Limits on short-range order in an alloy on the trellis lattice

The infinite trellis lattice has sites (0,0), (0,1), repeated with periods (2,0) and (1,2), with metric R² = x² + 3y². A fraction θ of the sites hold solute atoms (n = 1), and the rest host atoms (n = 0). Each symmetry class of pairs has a mean P = ⟨nᵢnⱼ⟩ and a Warren–Cowley parameter α = (P − θ²)/(θ − θ²).

class | R² | example | pairs per site
1 | 3 | (0,0) to (0,1) | 1/2
2 | 4 | (1,−1) to (0,0) | 1
2′ | 4 | (0,0) to (2,0) | 1

Bound α₂′ from both sides, over all arrangements with (θ, α₁, α₂) = (1/2, −0.6, −0.5), (1/4, −0.3, 0.4) or (1/3, −0.1, −0.25).

An inequality that holds in every state of a small cluster can be averaged over all the cluster's symmetry images. That makes it a linear constraint on the moments (θ, P₁, P₂, P₂′) in any configuration, periodic or not. Below, a, b, c, … are the values on a cluster's sites, in order, and brackets give the classes of their pairs. Coexisting domains of periodic structures attain any weighted mean of their moments.

For (1/2, −0.6, −0.5), P = (1 + α)/4.
Trivially P₁ ≥ 0, so α₁ ≥ −1. Let I be solute atoms only where y ≡ 1 mod 2 (2-site cell), with moments (1/2, 0, 0, 1/2). Pure I attains it.
On the pair a (0,0), b (0,1) [in class 1], L₁ = ⟨b(1−a)⟩ = θ − P₁ ≥ 0.
P₁ = θ − L₁ ≤ 1/2, so α₁ ≤ 1. Let II be the pure host, with moments (0, 0, 0, 0). Let III be the pure solute, with moments (1, 1, 1, 1). The mixture (1/2) II + (1/2) III attains it.

Now fix α₁ = −0.6, so that P₁ = 1/10.
Trivially P₂ ≥ 0, so α₂ ≥ −1. Let IV be solute atoms only where x ≡ 0 mod 2 (4-site cell), with moments (1/2, 1/2, 0, 1/2). The mixture (4/5) I + (1/5) IV attains it.
On (1,−1), (0,0) [in class 2], L₂ = ⟨a(1−b)⟩ = θ − P₂ ≥ 0.
P₂ = θ − L₂ ≤ 1/2, so α₂ ≤ 1. Let V be solute atoms only where x + y ≡ 0 mod 2 (4-site cell), with moments (1/2, 0, 1/2, 1/2). The mixture (1/10) II + (4/5) V + (1/10) III attains it.

Now fix α₂ = −0.5, so that P₁ = 1/10 and P₂ = 1/8.
On the equilateral triangle a (1,−1), b (0,0), c (2,0) [ab, ac in class 2; bc in 2′], the integer N = a+b+c has ⟨N⟩ = 3θ and ⟨N²⟩ = 3θ + 4P₂ + 2P₂′, so (N−1)(N−2) ≥ 0 gives L₃ = 1 − 3θ + 2P₂ + P₂′ ≥ 0.
P₂′ = 3θ + L₃ − 1 − 2P₂ ≥ 1/4, so α₂′ ≥ 0. Let VI be solute atoms only where 4x + y ≡ 0, 2, 4, 6, 9, 11, 13, 15 mod 16 (16-site cell), with moments (1/2, 0, 1/4, 0). The mixture (3/10) I + (1/2) VI + (1/5) IV attains it.
On (0,0), (2,0) [in class 2′], L₄ = ⟨b(1−a)⟩ = θ − P₂′ ≥ 0.
P₂′ = θ − L₄ ≤ 1/2, so α₂′ ≤ 1. The mixture (1/10) II + (3/4) I + (1/20) V + (1/10) III attains it. These bounds on α₂′ span 50% of a lone pair's range, −1 to 1.

For (1/4, −0.3, 0.4), P = (1 + 3α)/16, so P₁ = 1/160 and P₂ = 11/80.
On the sites of L₃, (b+c−a)(b+c−a−1) ≥ 0 gives L₅ = θ − 2P₂ + P₂′ ≥ 0.
P₂′ = 2P₂ + L₅ − θ ≥ 1/40, so α₂′ ≥ −1/5. The mixture (81/160) II + (9/20) VI + (3/80) V + (1/160) III attains it.
P₂′ = θ − L₄ ≤ 1/4, so α₂′ ≤ 1. The mixture (81/160) II + (9/40) I + (21/80) V + (1/160) III attains it. These bounds on α₂′ span 90% of a lone pair's range, −1/3 to 1.

For (1/3, −0.1, −0.25), P = (1 + 2α)/9, so P₁ = 4/45 and P₂ = 1/18.
Trivially P₂′ ≥ 0, so α₂′ ≥ −1/2. Let VII be solute atoms only where 2x − y ≡ 0, 1 mod 6 (6-site cell), with moments (1/3, 0, 0, 0). Let VIII be solute atoms only where 2x − y ≡ 0, 7 mod 8 (4-site cell), with moments (1/2, 1/2, 1/4, 0). The mixture (1/9) II + (2/3) VII + (2/45) VI + (8/45) VIII attains it.
P₂′ = θ − L₄ ≤ 1/3, so α₂′ ≤ 1. The mixture (7/18) II + (22/45) I + (1/15) IV + (1/18) III attains it. These bounds on α₂′ span 100% of a lone pair's range, −1/2 to 1.

The searches whose results were kept took 0.01 s, with candidate clusters and inequalities already listed.